Relaxation rate of a birth–death process with mate-limited reproduction

A count n = 0, 1, 2, … rises by one at rate b(n) = 16 + n²/(n + 1) (inflow + mate-limited reproduction) and falls by one at rate d(n) = 0.5n(n + 5) + n²/(n² + 25) (recombination with an excess partner + sigmoidal predation). Bound the generator's gap Δ, with no cut-off on n.

Bounds are rounded outwards (lower ones down, upper ones up), and the constant B in Hardy's inequality is rounded up. Percentages come from the printed bounds.

For any observable f, the differences f(n+1) − f(n) decay under a tridiagonal matrix whose row n is −d(n), a(n) = b(n) + d(n+1), −b(n+1). Constants drop out, so its lowest level is Δ. A positive trial vector with successive ratios v(n) gives Chen's Barta-type bound Δ ≥ inf κ(n), κ = a(n) − d(n)/v(n−1) − b(n+1)v(n).
With v = 1, κ = (n⁷ + 7n⁶ + 69n⁵ + 326n⁴ + 1368n³ + 4080n² + 5625n + 3300)/[(n + 2)(n + 1)(n² + 25)(n² + 2n + 26)], and runs 33/13, 3.27, 4.21, 5.18, 6.14, 7.11, …. Its least value is at n = 0, so Δ ≥ 33/13.

From π(n+1)/π(n) = b(n)/d(n+1), the equilibrium π runs 0.013, 0.066, 0.153, 0.216, 0.215, 0.162, 0.097, 0.048, 0.020, 0.0073, 0.0023, …, with median 4. Hardy's inequality gives Δ ≥ 1/(4B), where B is the largest product of a tail's probability and the resistance Σ1/(πb) between it and the median. From the unrounded π, the largest on each side are 0.232 × 0.630 for n ≤ 2 and 0.176 × 0.550 for n ≥ 6. So Δ ≥ 1/(4 × 0.147) ≥ 1.70.

To force κ ≥ x, take p(n) = b(n+1)v(n) from the pivots p(n) = a(n) − x − b(n)d(n)/p(n−1). Long values of b, d and a are shown to five digits, but used unrounded:
n | b | d | a | p at x = 5.6, rounded down | at 5.7, up
0 | 16 | 0 | 495/26 | 13.43 | 13.34
1 | 16.5 | 79/26 | 1371/58 | 14.3 | 14.18
2 | 52/3 | 207/29 | 3019/102 | 15.34 | 15.18
3 | 18.25 | 417/34 | 6009/164 | 16.44 | 16.2
4 | 19.2 | 754/41 | 44.7 | 17.62 | 17.21
5 | 121/6 | 25.5 | 53.757 | 18.97 | 18.18
6 | 148/7 | 2049/61 | 63.805 | 20.76 | 19.05
7 | 22.125 | 3157/74 | 74.844 | 23.77 | 19.6
8 | 208/9 | 4692/89 | 86.875 | – | 19.02
9 | 24.1 | 6759/106 | 99.9 | – | 13.41
10 | 276/11 | 75.8 | 113.92 | – | −33.6
As p(7) ≥ b(8), continue with v = 1. Then κ(8 + j) − 5.6 ≥ (5j⁷ + 287j⁶ + 7261j⁵ + 104498j⁴ + 920020j³ + 4932072j² + 14798117j + 18917740)/[5(j + 10)(j + 9)(j² + 16j + 89)(j² + 18j + 106)] ≥ 0, so Δ ≥ 5.6. The pivot −33.6 shows that a finite block has a level at or below 5.7, so Δ ≤ 5.7.

The same two tests, with x optimized:
pivots kept | tail v | Δ ≥ | Δ ≤ | width over the best upper bound | seconds
2 | 1 | 3.14 | 13.9 | 189% | 0.4
4 | 1 | 4.47 | 8.90 | 78% | 0.5
6 | 1 | 5.31 | 6.72 | 25% | 0.4
9 | 1 | 5.661 | 5.768 | 1.9% | 0.4
11 | 1 | 5.6789 | 5.6890 | 0.18% | 0.4
13 | 1 | 5.68033 | 5.68093 | 0.011% | 0.4
15 | 1 | 5.68040 | 5.68044 | <0.001% | 0.4

So 5.68040 ≤ Δ ≤ 5.68044, a width of under 0.001% of the upper bound. Hardy reaches 30% of that bound, and v = 1 reaches 45%. The test function n has ⟨b⟩/Var n ≈ 19.1/3.23, about 1.04 times that bound (uncertified).